A two-dimensional donor with Rashba and Dresselhaus couplings, in a Zeeman field

In effective atomic units, H = ½p² + 2σ_xp_y − σ_yp_x − 2σ_z − 1/r, with Pauli matrices σ. The Rashba and Dresselhaus constants are 1.5 and 0.5, with x along [110]. Enclose E, the lowest level with J_z = L_z + σ_z/2 ≡ −1/2 mod 2, in the 2D continuum.

Bounds, including intermediate ones, are rounded outwards (lower ones down, upper ones up). Gaps and percentages come from the printed numbers.

Without the attraction, H₀ has the lowest band ½p² − √((2p_y)² + p_x² + 2²). At its minimum the spin makes an angle with the field whose cosine is 0.5, and the energy is E₀ = −2²/2 − 2²/8 = −2.5.

Absorbing the coupling into a matrix gauge field costs at most (1 + 4)/2, so the diamagnetic inequality gives E ≥ −2 − 2.5 − 2 = −6.5. Giving 0.25p² to the attraction puts its lowest level in this sector, n = 1/2, at −2/0.5. Then the band of H₀ − 0.25p² starts at −2²/1 − 0.5·2²/8 = −4.25. Together, E ≥ −8.250. From above, the trial function e^(−λr) with n, m, spin = 1/2, 0, ↓ has ⟨H⟩ = 0.5λ² − 2λ + 2, and λ = 2 gives E ≤ 0.

To prove E ≥ ε, show that H − ε has no negative eigenvalue. For a share t of the kinetic energy, write H − ε = [t(p² + λ²)/2 − 1/r] + W. The bracket is diagonal in the Sturmians, which are Coulomb functions with the common exponent λ and ⟨1/r⟩ = 1. Its entries are tλn − 1, with n = radial nodes + |m| + ½, so only the first few are negative. If W ≥ 0, then W ≥ WP(PWP)⁻¹PW for any projector P (Aronszajn), and with P on a few Sturmians that leaves a finite matrix. For one function φ, with w = ⟨s, Wφ⟩ on each Sturmian s, the determinant changes sign, so that one negative eigenvalue is lifted, if ⟨φ, Wφ⟩ + Σw²/(tλn − 1) < 0. Sturmians left out of a table have w = 0.

Take t = 0.35, λ = 3 and ε = −4.98. Then the band of H₀ − 0.175p² starts at −2²/1.3 − 0.65·2²/8 ≥ −3.40193. That is at least ε + tλ²/2 = −3.405, so W ≥ 0. For the single Sturmian φ with n, m, spin = 1/2, 0, ↓,
  Wφ = [0.975/r + 0.48 + 2σ_xp_y − σ_yp_x − 2σ_z]φ.
The table has each operator's element between s and φ at λ = 1. By scaling, w is their sum with the weights 0.48/3 = 0.16, 2, −1 and −2/3 ≈ −0.66667, plus 0.975 for s = φ.
s (n, m, spin) | overlap | σ_xp_y | σ_yp_x | σ_z | w | tλn − 1 | w²/(tλn − 1)
1/2, 0, ↓ | 1/2 | 0 | 0 | −1/2 | 1.388 | −0.475 | −4.056
3/2, 0, ↓ | −1/2 | 0 | 0 | 1/2 | −0.4133 | 0.575 | 0.2971
3/2, 1, ↑ | 0 | √2/4 | √2/4 | 0 | 0.3536 | 0.575 | 0.2174
3/2, −1, ↑ | 0 | −√2/4 | √2/4 | 0 | −1.061 | 0.575 | 1.958
The last column and ⟨φ, Wφ⟩ = 1.388 add up to −0.20 < 0. That lifts the bracket's only negative entry, so E ≥ −4.98.

A mixture φ = Σ c·s does better, at t = 0.32, λ = 2.5 and ε = −4.37. Then the band of H₀ − 0.16p² starts at −2²/1.36 − 0.68·2²/8 ≥ −3.28118. That covers ε + tλ²/2 = −3.37. With ⟨X⟩ for ⟨s, Xφ⟩ at λ = 2.5,
  w = ⟨s, Wφ⟩ = 1.7·n·c + 1.245⟨1⟩ + 2⟨σ_xp_y⟩ − ⟨σ_yp_x⟩ − 2⟨σ_z⟩.
s (n, m, spin) | c | ⟨1⟩ | ⟨σ_xp_y⟩ | ⟨σ_yp_x⟩ | ⟨σ_z⟩ | w | tλn − 1 | w²/(tλn − 1)
1/2, 0, ↓ | 15 | 2.6000 | −2.8284 | 1.4142 | −2.6000 | 14.116 | −0.6 | −332.10
3/2, 0, ↓ | 2 | −1.8000 | 0 | 0 | 1.8000 | −0.74100 | 0.2 | 2.7454
3/2, 1, ↑ | −2 | −1.2000 | 5.3033 | 5.3033 | −1.2000 | 1.1093 | 0.2 | 6.1527
3/2, −1, ↑ | 6 | 3.6000 | −5.3033 | 5.3033 | 3.6000 | −3.3279 | 0.2 | 55.375
5/2, 0, ↓ | 0 | −0.80000 | 2.8284 | −1.4142 | 0.80000 | 4.4750 | 1 | 20.026
5/2, 1, ↑ | 0 | 0.692820 | 1.22474 | 1.22474 | 0.692820 | 0.70166 | 1 | 0.492
5/2, −1, ↑ | 0 | −2.07846 | −1.22474 | 1.22474 | −2.07846 | −2.1050 | 1 | 4.4310
5/2, 2, ↓ | 0 | 0 | −1.73205 | 1.73205 | 0 | −5.1962 | 1 | 27.000
5/2, −2, ↓ | 0 | 0 | −5.1962 | −5.1962 | 0 | −5.1962 | 1 | 27.000
Here Σ cw = 188.1 and the last column sums to −188.9. Their total is negative, so E ≥ −4.37.

Now P takes all Sturmians with n ≤ N. The upper bound is Rayleigh–Ritz's in the same shells, with its own λ, and both are checked in interval arithmetic.
N | functions | λ | t | lower | upper | gap/binding | seconds, given λ
1/2 | 1 | 3 | 0.35 | −4.98 | 0.0 | 3.3 | 0.009
3/2 | 4 | 2.5 | 0.32 | −4.34 | −3.62 | 0.48 | 0.009
5/2 | 9 | 2.5 | 0.288 | −4.068 | −3.916 | 0.10 | 0.01
9/2 | 25 | 2.5 | 0.28 | −4.0135 | −4.0066 | 0.0046 | 0.01
13/2 | 49 | 2.5 | 0.279 | −4.011218 | −4.01093 | 1.9e-4 | 0.02
19/2 | 100 | 2.5 | 0.279 | −4.01112702 | −4.0111252 | 1.2e-6 | 0.03
27/2 | 196 | 2.5 | 0.27 | −4.0111262964 | −4.0111262942 | 1.5e-9 | 0.04
The binding energy obeys 1.5111262942 ≤ E₀ − E ≤ 1.5111262964, and relative gaps use its lower end. The earlier lower bounds fall short of the best upper one by 165% (diamagnetic inequality), 281% (shared kinetic energy), 64% (one-function projection) and 24% (mixture).

Perturbation theory from −2 adds 2 at first order, and −2.5 (|m| = 1) at second order. Its total, −2.50, is above the best upper bound by 100% of the binding energy.

Keeping only the lowest angular momenta, at N = 13/2 and the same λ, with t searched afresh:
max abs(m) | its weight in ψ at N = 27/2 (uncertified) | lower | upper
0 | 0.3537 | −4.89 | 0.1
1 | 0.5705 | −4.29 | −3.72
2 | 0.0512 | −4.052 | −3.950
3 | 0.0220 | −4.022 | −4.0013
4 | 0.0018 | −4.0123 | −4.0090

The best Ritz function's moments (uncertified), with the first trial's in brackets, are ⟨1/r⟩ ≈ 2.99 (4.00), ⟨r⟩ ≈ 0.641 (0.500), ⟨σ_xp_y⟩ ≈ −1.97 (0), ⟨σ_yp_x⟩ ≈ 0.339 (0) and ⟨σ_z⟩ ≈ 0.186 (−1.00).

Other levels, bounded the same way:
sector | level | lower | upper | level − E ≥ | ≤
J_z ≡ 1/2 mod 2 | 1 | −5.3094 | −5.3093 | −1.2983 | −1.2981

Varying the Zeeman field:
Zeeman field | E₀ | binding at least | at most
0 | −2 | 2.2044 | 2.2045
1 | −2.125 | 1.8438 | 1.8439
2 | −2.5 | 1.5111 | 1.5112
4 | −4 | 0.9059 | 0.9060
8 | −8 | 0.3914 | 0.3915